H₄³⁺ as a kite, lowest π state: a lower bound from the local energy, built term by term

An electron moves around these fixed nuclei, with positions (x, y, z) in bohr:
  1: charge 1 at (1.47, 0, 0)
  2: charge 1 at (−1.05, 0, 0)
  3: charge 1 at (−0.21, 0.84, 0)
  4: charge 1 at (−0.21, −0.84, 0)
E is the lowest level that is odd in z. In atomic units, without the constant repulsion between the nuclei, H = −∇²/2 + V, where V is the sum over the nuclei of −(charge)/(distance from the nucleus). The lowest such state is χ = z times a positive function, as it has no nodes beyond those that its symmetry forces. Since ∇²χ = 0, ∇²(χf) = χΔf, where Δf = ∇²f + 2∇χ·∇f/χ.
A variational calculation with many Gaussians gives E ≈ −1.3486 (computed). The task is to prove a lower bound without a basis set.

Terms that are alike share a coefficient, and are written as sums:
  Σ is over all the nuclei
  Σ_A is over nucleus 1
  Σ_B is over nucleus 2
  Σ_C is over nuclei 3 and 4
  Σ_K is over the pairs (2, 3) and (2, 4), 1.2 apart
  Σ_L is over the pair (3, 4), 1.7 apart
  Σ_M is over the pairs (1, 3) and (1, 4), 1.9 apart
  Σ_N is over the pair (1, 2), 2.5 apart
  Σ_U is over the triple (1, 3, 4)
Inside a sum, a, b and d are the electron's distances from the first, second and third nucleus. So |∇a| = 1 and Δa = 4/a, and c = ∇a·∇b is the cosine of the angle between the directions to the two nuclei. Also r² = x² + y² + z².

The local energy of φ = χ exp(−S) is
  W = Hφ/φ = V + ΔS/2 − |∇S|²/2.
For any state ψ of this symmetry, integration by parts gives ⟨ψ|H − W|ψ⟩ = ∫|∇ψ − ψ∇φ/φ|²/2 ≥ 0, so E ≥ inf W (Barta's inequality). Here S must be finite inside the region. It may have cusps, but no kink across a surface, which would add a delta function to W. W is concave in the coefficients of S, so optimizing them is a convex problem with one constraint for each configuration, and only a few constraints are active. Adding a multiple of f to S changes W at the rate Δf/2 − ∇S·∇f. It can raise the best bound by at most its coefficient times the sum of these rates, weighted by the active constraints' Lagrange multipliers. Limits are for ε → 0⁺. Where W diverges, the constraint is that its leading coefficient is not negative, and the rates are those of that coefficient. The rates use the printed coefficients. Multipliers and optimized values are only computed. The multipliers add up to 1, apart from those where W diverges, and negligible ones are left out. “Proved” means that W ≥ the bound was verified for all configurations by interval arithmetic on boxes, with 1/r as a coordinate far away, and with each pole bounded through its coefficient. Proved bounds are rounded down, and the gaps and their percentages come from the bounds and E as printed.

Start with S = α Σ_A(a) + β Σ_B(a) + γ Σ_C(a), a product of orbitals on all the nuclei. W's poles at the nuclei must not be negative, so α ≥ 1/2, β ≥ 1/2 and γ ≥ 1/2. But far away all the ∇a are parallel, so |∇S|² tends to at least 4, and the best bound is only −2. S needs each cusp only near its own nucleus.

Each new term comes from a scan of simple ones, with additive constants sized from the variational calculation. Every candidate in turn is added, with all the coefficients roughly optimized, and one is picked by how close its bound comes to the computed E, with a penalty for a long formula. The other candidates shown are sampled afterwards, favouring those that gain, but leaving out any that beat it or nearly tie. Pairs of the candidates shown are tried too, though some may be skipped. A pair is kept only if it looks clearly better than those tried that include the term picked and have no tiny coefficient. The search also tries dropping a term that it added earlier, or changing any additive constant in it. These tries are reported only when they are adopted.

Round 1. About 240 candidates are tried for a term δf, including these:
  f = ln(Σ_A(exp(−a)) + 0.5 Σ_B(exp(−a)) + Σ_C(exp(−a))).
  f = ln(Σ(exp(−0.6a))), for which, with m for the sum, ∇m = Σ((−0.6 exp(−0.6a))∇a), Δm = Σ((0.36 − 2.4/a) exp(−0.6a)) and Δf = Δm/m − |∇m|²/m².
  f = z²/(1 + r²), Δf = 6/(1 + r²) − 18z²/(1 + r²)² + 8r²z²/(1 + r²)³.
  f = y²/(1 + r²)², Δf = 2/(1 + r²)² − 36y²/(1 + r²)³ + 24r²y²/(1 + r²)⁴.
With all the coefficients optimized again:
  f | best δ | bound
  ln(Σ_A(exp(−a)) + 0.5 Σ_B(exp(−a)) + Σ_C(exp(−a))) | −0.51 | −1.382
  ln(Σ(exp(−0.6a))) | −1.3 | −1.375
  z²/(1 + r²) | no gain (meaning under about 1% of what is left to gain)
  y²/(1 + r²)² | no gain
Keep ln(Σ(exp(−0.6a))), so that S = α Σ_A(a) + β Σ_B(a) + γ Σ_C(a) + δ ln(Σ(exp(−0.6a))).
With δ = −1.28, γ = 0.2, β = 0.19 and α = 0.117, E ≥ −1.377 is proved, which leaves a gap of 0.028 to the computed E.
At the optimum, the active constraints are:
  (1) (−0.03, 0.01, 1.53), 1.7 from nucleus 3: multiplier 0.61
  (2) (0.3, 1.8, 0), 1.1 from nucleus 3: multiplier 0.28
  (3) (−1.9, 0, 0), 0.85 from nucleus 2: multiplier 0.11

Round 2. About 190 candidates are tried for a term ηf, including these:
  f = √(10 + r²), Δf = 5/√(10 + r²) − r²/((10 + r²)√(10 + r²)).
  f = Σ_M((a − b)²), Δf = Σ_M(20 − 8a/b − 8b/a − 4c).
  f = Σ_C(√(10 + a²)), Δf = Σ_C(5/√(10 + a²) − a²/((10 + a²)√(10 + a²))).
  f = Σ_L(ln(10 + ab)), Δf = Σ_L(4a/(b(10 + ab)) + 4b/(a(10 + ab)) + 2c/(10 + ab) − a²/(10 + ab)² − b²/(10 + ab)² − 2abc/(10 + ab)²).
  f = Σ_A(ln(5 + a)), Δf = Σ_A(4/(a(5 + a)) − 1/(5 + a)²).
With all the coefficients optimized again:
  f | rates at (1), (2), (3) | weighted sum | best η | bound
  √(10 + r²) | 0.15, −0.016, −0.077 | 0.079 | 0.29 | −1.3561
  Σ_M((a − b)²) | 1.9, −0.13, −3.2 | 0.77 | 0.00095 | −1.3751
  Σ_C(√(10 + a²)) | 0.27, −0.0082, 0.0055 | 0.16 | 0.12 | −1.3581
  Σ_L(ln(10 + ab)) | 0.030, 0.093, −0.039 | 0.040 | 0.39 | −1.3652
  Σ_A(ln(5 + a)) | 0.0082, −0.0038, −0.10 | −0.0071 | −1.1 | −1.3713
Keep √(10 + r²), so that S = α Σ_A(a) + β Σ_B(a) + γ Σ_C(a) + δ ln(Σ(exp(−0.6a))) + η√(10 + r²).
With η = 0.29, δ = −1.48, γ = 0.126, β = 0.128 and α = 0.054, E ≥ −1.3565 is proved, which leaves a gap of 0.0079.
At the optimum, the active constraints are:
  (1) (0.1, 0, 1.1), 1.4 from nuclei 3 and 4: multiplier 0.36
  (2) (0.77, 1.75, 0), 1.3 from nucleus 3: multiplier 0.26
  (3) (−1.5, 1, 0), 1.1 from nucleus 2: multiplier 0.24
  (4) (1.6, 4.4, 0), 4.0 from nucleus 3: multiplier 0.14

Round 3. About 180 candidates are tried for a term ζf, including these:
  f = Σ_K(ln(10 + (a − b)²)), Δf = Σ_K(8(a − b)/(a(10 + (a − b)²)) − 8(a − b)/(b(10 + (a − b)²)) + 4(1 − c)/(10 + (a − b)²) + 8(a − b)²(c − 1)/(10 + (a − b)²)²).
  f = Σ_C(√(1 + a²)), Δf = Σ_C(5/√(1 + a²) − a²/((1 + a²)√(1 + a²))).
  f = Σ_U(abd/(a + b + d)³).
  f = Σ_A(1/(1 + a²)), Δf = Σ_A(8a²/(1 + a²)³ − 10/(1 + a²)²).
  f = Σ_C(ln(3 + a²)), Δf = Σ_C(10/(3 + a²) − 4a²/(3 + a²)²).
  f = y²/(10 + r²)², Δf = 2/(10 + r²)² − 36y²/(10 + r²)³ + 24r²y²/(10 + r²)⁴.
  f = Σ_N(ln(a² + b²)), Δf = Σ_N(20/(a² + b²) − 4a²/(a² + b²)² − 4b²/(a² + b²)² − 8abc/(a² + b²)²).
With all the coefficients optimized again:
  f | rates at (1), (2), (3), (4) | weighted sum | best ζ | bound
  Σ_K(ln(10 + (a − b)²)) | 0.11, −0.14, −0.12, −0.019 | −0.028 | −0.021 | −1.3558
  Σ_C(√(1 + a²)) | 1.08, −0.229, 0.114, −2.14 | 0.057 | 0.049 | −1.3537
  Σ_U(abd/(a + b + d)³) | −0.011, −0.0011, 0.0015, −0.00048 | −0.0040 | −0.51 | −1.3545
  Σ_A(1/(1 + a²)) | −0.016, 0.069, 0.055, 0.028 | 0.029 | 0.026 | −1.3557
  Σ_C(ln(3 + a²)) | 0.69, −0.16, 0.036, −0.88 | 0.092 | 0.062 | −1.3529
  y²/(10 + r²)² | 0.0079, −0.022, −0.0062, −0.00014 | −0.0044 | −0.18 | −1.3554
  Σ_N(ln(a² + b²)) | 0.66, −0.24, −0.30, −0.48 | 0.036 | 0.012 | −1.3558
Keep Σ_C(ln(3 + a²)), so that S = α Σ_A(a) + β Σ_B(a) + γ Σ_C(a) + δ ln(Σ(exp(−0.6a))) + η√(10 + r²) + ζ Σ_C(ln(3 + a²)).
With ζ = 0.06, η = 0.33, δ = −1.53, γ = 0.081, β = 0.111 and α = 0.039, E ≥ −1.353 is proved, which leaves a gap of 0.0044.
At the optimum, the active constraints are:
  (1) (0.2, 0, 0.9), 1.3 from nuclei 3 and 4: multiplier 0.374
  (2) (−2.2, 0.5, 0), 1.3 from nucleus 2: multiplier 0.29
  (3) (1.2, 2.4, 0), 2.1 from nucleus 3: multiplier 0.27
  (4) (0.3, 0, 2), 2.2 from nuclei 3 and 4: multiplier 0.06
  (5) (−0.21, 1.02, 0), 0.18 from nucleus 3: multiplier 0.006

Round 4. About 170 candidates are tried for a term κf, including these:
  f = Σ_N((a − b)²/(a + b)²), Δf = Σ_N(8(a − b)/(a(a + b)²) − 8(a − b)/(b(a + b)²) + 4(1 − c)/(a + b)² − 8(a − b)²/(a(a + b)³) − 8(a − b)²/(b(a + b)³) + 12(1 + c)(a − b)²/(a + b)⁴).
  f = Σ_N(ab/(a + b)), Δf = Σ_N(4a/(b(a + b)) + 4b/(a(a + b)) + 2c/(a + b) − 2a(3 + c)/(a + b)² − 2b(3 + c)/(a + b)² + 4ab(1 + c)/(a + b)³).
  f = Σ_B(a²/(0.5 + a)), Δf = Σ_B(10/(0.5 + a) − 8a/(0.5 + a)² + 2a²/(0.5 + a)³).
  f = Σ_M((a − b)²/(a + b)²), Δf = Σ_M(8(a − b)/(a(a + b)²) − 8(a − b)/(b(a + b)²) + 4(1 − c)/(a + b)² − 8(a − b)²/(a(a + b)³) − 8(a − b)²/(b(a + b)³) + 12(1 + c)(a − b)²/(a + b)⁴).
  f = Σ_U(1/(a + b + d)).
  f = Σ_K(ln(10 + (a − b)²)).
With all the coefficients optimized again:
  f | rates at (1), (2), (3), (4), (5) | weighted sum | best κ | bound
  Σ_N((a − b)²/(a + b)²) | 0.28, −0.022, 0.016, 0.049, 0.19 | 0.11 | 0.013 | −1.3519
  Σ_N(ab/(a + b)) | 0.16, −0.0090, −0.29, −0.19, 0.088 | −0.032 | −0.032 | −1.3520
  Σ_B(a²/(0.5 + a)) | 0.51, 0.21, −0.74, −0.37, 0.56 | 0.033 | 0.029 | −1.3525
  Σ_M((a − b)²/(a + b)²) | 0.44, 0.027, 0.041, 0.070, −12 | 0.12 | 0.0043 | −1.3526
  Σ_U(1/(a + b + d)) | −0.097, 0.041, 0.041, 0.040, −0.52 | −0.014 | −0.037 | −1.3526
  Σ_K(ln(10 + (a − b)²)) | 0.10, −0.18, −0.063, 0.047, −1.9 | −0.040 | −0.021 | −1.3522
Keep Σ_N((a − b)²/(a + b)²), so that S = α Σ_A(a) + β Σ_B(a) + γ Σ_C(a) + δ ln(Σ(exp(−0.6a))) + η√(10 + r²) + ζ Σ_C(ln(3 + a²)) + κ Σ_N((a − b)²/(a + b)²).
With κ = 0.013, ζ = 0.057, η = 0.33, δ = −1.54, γ = 0.0782, β = 0.1127 and α = 0.0395, E ≥ −1.352 is proved, which leaves a gap of 0.0034.
At the optimum, the active constraints are:
  (1) (1.1, 2.5, 0), 2.1 from nucleus 3: multiplier 0.421
  (2) (0.3, 0, 1.4), 1.7 from nuclei 3 and 4: multiplier 0.35
  (3) (−0.53, 0, 0.79), 0.95 from nucleus 2: multiplier 0.12
  (4) (−1.14, 0.87, 0), 0.87 from nucleus 2: multiplier 0.1
  (5) (−0.3, 1, 0), 0.18 from nucleus 3: multiplier 0.009

Round 5. About 160 candidates are tried for a term νf, including these:
  f = y²/√(3 + r²), Δf = −9y²/((3 + r²)√(3 + r²)) + 3r²y²/((3 + r²)²√(3 + r²)) + 2/√(3 + r²).
  f = Σ_A(1/(1 + a²)).
  f = Σ_A(ln(5 + a)).
  f = x²/(10 + r²)², Δf = 2/(10 + r²)² − 36x²/(10 + r²)³ + 24r²x²/(10 + r²)⁴.
  f = x²y²/(3 + r²)², Δf = 2x²/(3 + r²)² + 2y²/(3 + r²)² − 52x²y²/(3 + r²)³ + 24r²x²y²/(3 + r²)⁴.
With all the coefficients optimized again:
  f | rates at (1), (2), (3), (4), (5) | weighted sum | best ν | bound
  y²/√(3 + r²) | −1.6, 0.44, 0.51, −0.34, −0.99 | −0.50 | −0.0016 | −1.3515
  Σ_A(1/(1 + a²)) | 0.083, 0.032, 0.018, 0.060, 0.053 | 0.055 | 0.017 | −1.3513
  Σ_A(ln(5 + a)) | −0.063, 0.048, 0.046, −0.052, 0.019 | −0.0092 | −0.10 | −1.3514
  x²/(10 + r²)² | −0.00040, 0.0052, 0.0037, −0.013, 0.0061 | 0.00085 | 0.080 | −1.3518
  x²y²/(3 + r²)² | −0.091, 0.0035, 0.018, −0.16, 0.020 | −0.051 | −0.010 | −1.3516
Keep Σ_A(1/(1 + a²)), so that S = α Σ_A(a) + β Σ_B(a) + γ Σ_C(a) + δ ln(Σ(exp(−0.6a))) + η√(10 + r²) + ζ Σ_C(ln(3 + a²)) + κ Σ_N((a − b)²/(a + b)²) + ν Σ_A(1/(1 + a²)).
With ν = 0.017, κ = 0.02, ζ = 0.05, η = 0.31, δ = −1.53, γ = 0.082, β = 0.1233 and α = 0.0492, E ≥ −1.3514 is proved, which leaves a gap of 0.0028.

In all, S = 0.0492 Σ_A(a) + 0.1233 Σ_B(a) + 0.082 Σ_C(a) − 1.53 ln(Σ(exp(−0.6a))) + 0.31√(10 + r²) + 0.05 Σ_C(ln(3 + a²)) + 0.02 Σ_N((a − b)²/(a + b)²) + 0.017 Σ_A(1/(1 + a²))
gives E ≥ −1.3514. The gap is 0.21% of the binding energy, −E.